Rabi model with a Stark term: lowest level of a sector

A doublet (σz = ±1, σ₊ = σ₋† = |↑⟩⟨↓|) couples to an untruncated oscillator a. In units of a's quantum,
H = a†a + σz + 0.5σz a†a + 0.4(a + a†)(σ₊ + σ₋).
Enclose the lowest energy E among the states that H connects to |0,↑⟩ (no quanta).

Bounds, which may include a small safety margin, are rounded outwards (lower ones down, upper ones up). Gaps, misses and percentage errors come from the printed numbers.

aσ₋ annihilates |0,↑⟩, and a†σ₋ and a†σ₊ alternately generate |0,↑⟩, |1,↓⟩, |2,↑⟩, |3,↓⟩, |4,↑⟩, …. In this chain d(n) = ⟨n|H|n⟩ and β(n) = ⟨n−1|H|n⟩², counting sites from 0.
|2j,↑⟩: d(2j) = 2j + 1 + 0.5(2j) = 3j + 1, β(2j) = 0.16(2j).
|2j+1,↓⟩: d(2j+1) = (2j+1) − 1 − 0.5(2j+1) = j − 0.5, β(2j+1) = 0.16(2j+1).
Thus d = 1, −0.5, 4, 0.5, 7, 1.5, 10, 2.5, … and β = 0, 0.16, 0.32, 0.48, 0.64, 0.8, 0.96, 1.12, ….

For any weight q > 0, a link can lower the energy by at most qψ(n)² + (β/q)ψ(n−1)², by a completed square. So H ≥ diag R, with R(n) = d(n) − q(n) − β(n+1)/q(n+1) and q(0) = 0. The weights q(2j) = 1.25(2j) and q(2j+1) = 0.1(2j+1) give
R(2j) = 3j + 1 − 1.25(2j) − 1.6 = 0.5j − 0.6,
R(2j+1) = j − 0.5 − 0.1(2j+1) − 0.128 = 0.8j − 0.728.
So R = −0.6, −0.728, −0.1, 0.072, 0.4, … and E ≥ R(1) = −0.728.

Now keep sites 0 to 4 exact. For the tail, q(2j) = 1.25(2j) and q(2j+1) = 0.32(2j+1) give
R(2j) = 3j + 1 − 1.25(2j) − 0.5 = 0.5j + 0.5,
R(2j+1) = j − 0.5 − 0.32(2j+1) − 0.128 = 0.36j − 0.948.
Beyond site 4, R(n) ≥ R(5) = −0.228 ≥ x = −0.6715, so there the pivots of H − x, eliminated inwards by p(n) = d(n) − x − β(n+1)/p(n+1), are at least q(n). From q(5) = 1.6, rounding down:
p(4): 7.6715 − 0.8/1.6 → 7.1715
p(3): 1.1715 − 0.64/7.1715 → 1.0822
p(2): 4.6715 − 0.48/1.0822 → 4.2279
p(1): 0.1715 − 0.32/4.2279 → 0.0958
p(0): 1.6715 − 0.16/0.0958 → 0.0013
All are positive, so E ≥ −0.6715. The state ψ = (24, −100, 13, −9, 1) has Σψ² = 10827 and Σdψ² = 576 − 5000 + 676 + 40.5 + 7 = −3700.5, and the links subtract 2(2400√0.16 + 1300√0.32 + 117√0.48 + 9√0.64) ≥ 3567.3, so ⟨H⟩ ≤ (−3700.5 − 3567.3)/10827 ≤ −0.6712.

The coupling lowers the level by S = d(1) − E ≈ 0.171. Each row is a separate certificate, whose pivots keep more digits than the worked ones.
last site kept | lower (pivots) | upper (chain cut there) | gap/S | time
1 | −0.73 | −0.59 | 0.82 | 3 ms
2 | −0.6724 | −0.6647 | 0.045 | 3 ms
3 | −0.67169 | −0.67086 | 0.0049 | 3 ms
4 | −0.671416 | −0.671376 | 2.3e-4 | 3 ms
5 | −0.6714066 | −0.6714047 | 1.1e-5 | 3 ms
6 | −0.671406070 | −0.671406002 | 4.0e-7 | 3 ms

The bound −0.728 misses by 33% of S, of which 40% is ⟨R⟩ − R(1) and 60% the dropped squares. Uncertified, ⟨a†a⟩ ≈ 0.977 and ⟨σz⟩ ≈ −0.861.

Second-order perturbation theory about site 1 gives −0.5 − 0.16/1.5 − 0.32/4.5 ≈ −0.6778, which is too low by 3.7% of S. Without the even links (rotating-wave approximation) the lowest level is in the pair |0,↑⟩, |1,↓⟩, at 0.25 − √(0.75² + 0.16) ≈ −0.6000, which is too high by 42% of S.

With the couplings scaled by λ, new round weights, and the miss and S taken from each row's upper bound:
λ | bound from the least R | E | its miss/S
0.25 | −0.51600 | [−0.51109, −0.51108] | 44%
0.5 | −0.5640 | [−0.5440, −0.5439] | 46%
1.5 | −0.9400 | [−0.8744, −0.8743] | 18%
2 | −1.332 | [−1.150, −1.149] | 28%
3 | −1.9600 | [−1.9396, −1.9395] | 1.4%